Ising triangular-lattice fragment of six spins with a mode that stretches two bonds

With Pauli matrices X, Y, Z, and no cut-off on the quanta, whose energy is the unit,
H = h + a†a + gV(a + a†), g = 0.4,
h = 0.25(X₁ + X₂ + X₃ + X₄ + X₅ + X₆) − 0.25(Z₁Z₂ + Z₂Z₃ + Z₂Z₆ + Z₃Z₄ + Z₃Z₆ + Z₄Z₅ + Z₄Z₆),
V = Z₂Z₆ + Z₃Z₄.
Enclose the lowest energy E.

Bounds are rounded outwards (lower ones down, upper ones up). Gaps come from the printed numbers.

h has the lowest level −2.159. With |A|² = A†A, dropping |a + gV|² leaves h − 0.16V² ≥ −2.734, where
V² = 2 + 2Z₂Z₃Z₄Z₆.
The bound ignores the commutators
C = [h, V] = −0.5i(Y₂Z₆ + Z₂Y₆ + Y₃Z₄ + Z₃Y₄),
D = [V, C] = −X₂ − X₃ − X₄ − X₆,
C†C = 1 + 0.5(X₂X₆ + X₃X₄) + 0.5(Y₂Y₃Z₄Z₆ + Y₂Z₃Y₄Z₆ + Z₂Y₃Z₄Y₆ + Z₂Z₃Y₄Y₆).

Eigenstates have ⟨[H, Va]⟩ = ⟨(C − V)a − gV²⟩ = 0. Adding cg times this and its adjoint turns the square into |a + g(1 − c)V − gcC|², and leaves h − g²[(1 + c²)V² − c(1 − c)D + c²C†C]. Its lowest level, a lower bound on E for any c, is at least −2.729 at c = 0.03, −2.727 at 0.05, −2.725 at 0.1, −2.728 at 0.15 and −2.736 at 0.2 (near the best of eleven values tried, 20 ms in all). For c = 0.1 the operator is
h − 0.1616V² + 0.0144D − 0.0016C†C = −0.3248 + 0.25(X₁ + X₅) + 0.2356(X₂ + X₃ + X₄ + X₆) − 0.25(Z₁Z₂ + Z₂Z₃ + Z₂Z₆ + Z₃Z₄ + Z₃Z₆ + Z₄Z₅ + Z₄Z₆) − 0.0008(X₂X₆ + X₃X₄) − 0.0008(Y₂Y₃Z₄Z₆ + Y₂Z₃Y₄Z₆ + Z₂Y₃Z₄Y₆ + Z₂Z₃Y₄Y₆) − 0.3232Z₂Z₃Z₄Z₆.

The adiabatic bound works with the coordinate q = (a + a†)/2 instead. The zero-point energy of an oscillator of frequency κ gives a†a ≥ (1 − κ²)q² − (1 − κ)/2, and what is left can be minimized at each q. The lowest level of h + 0.8qV is concave in q, so it lies above its chords, and its slope is at most 1.6 in size. At q = −1, −0.8, …, 1 it is at least −3.644, −3.335, −3.029, −2.728, −2.435, −2.159, −1.92, −1.785, −1.835, −2.021, −2.268. With κ = 0.35 the worst piece is −2.099 + 1.545q + 0.8775q² − 0.325, at q ≈ −0.880, so E ≥ −3.105. A finer and wider grid gives −3.104 at κ = 0.35, and a coherent state at q = −0.75 gives E ≤ −2.694.

Ritz gives −2.535 with 1 quantum, −2.659 with 2, −2.7030 with 4 and −2.7046066 with 8. From below, E ≥ x if every 64×64 pivot Fₙ = h + n − x − (n + 1)g²VFₙ₊₁⁻¹V is positive, where a completed square shows Fₙ ≥ n/2 for large n. With that and Ritz at 16 quanta, E is in [−2.7046069, −2.7046068] (0.1 s). Relative to the shift from h's level (≈ 0.546) the gaps are 5.4% (square), 3.7% (commutator) and 73% (adiabatic).

uncertified means | h | V² | D | C†C
lowest level at c = 0 | −2.14 | 3.72 | 1.19 | 1.08
at c = 0.1 | −2.13 | 3.75 | 1.10 | 1.07
Ritz state, with ⟨a†a⟩ ≈ 0.58 | −2.11 | 3.80 | 0.92 | 1.12

As g varies, with the lower bounds on the left:
g | square | commutator (c) | adiabatic (κ) | E | coherent state
0.1 | −2.193 | −2.192 (0.15) | −2.338 (0.82) | [−2.190, −2.189] | −2.186
0.2 | −2.298 | −2.294 (0.1) | −2.548 (0.65) | [−2.286, −2.285] | −2.276
0.3 | −2.477 | −2.470 (0.1) | −2.800 (0.45) | [−2.455, −2.454] | −2.443
0.4 | −2.734 | −2.725 (0.1) | −3.104 (0.35) | [−2.705, −2.704] | −2.694
0.6 | −3.493 | −3.484 (0.05) | −3.915 (0.15) | [−3.463, −3.462] | −3.456
0.8 | −4.585 | −4.577 (0.05) | −5.032 (0.1) | [−4.559, −4.558] | −4.555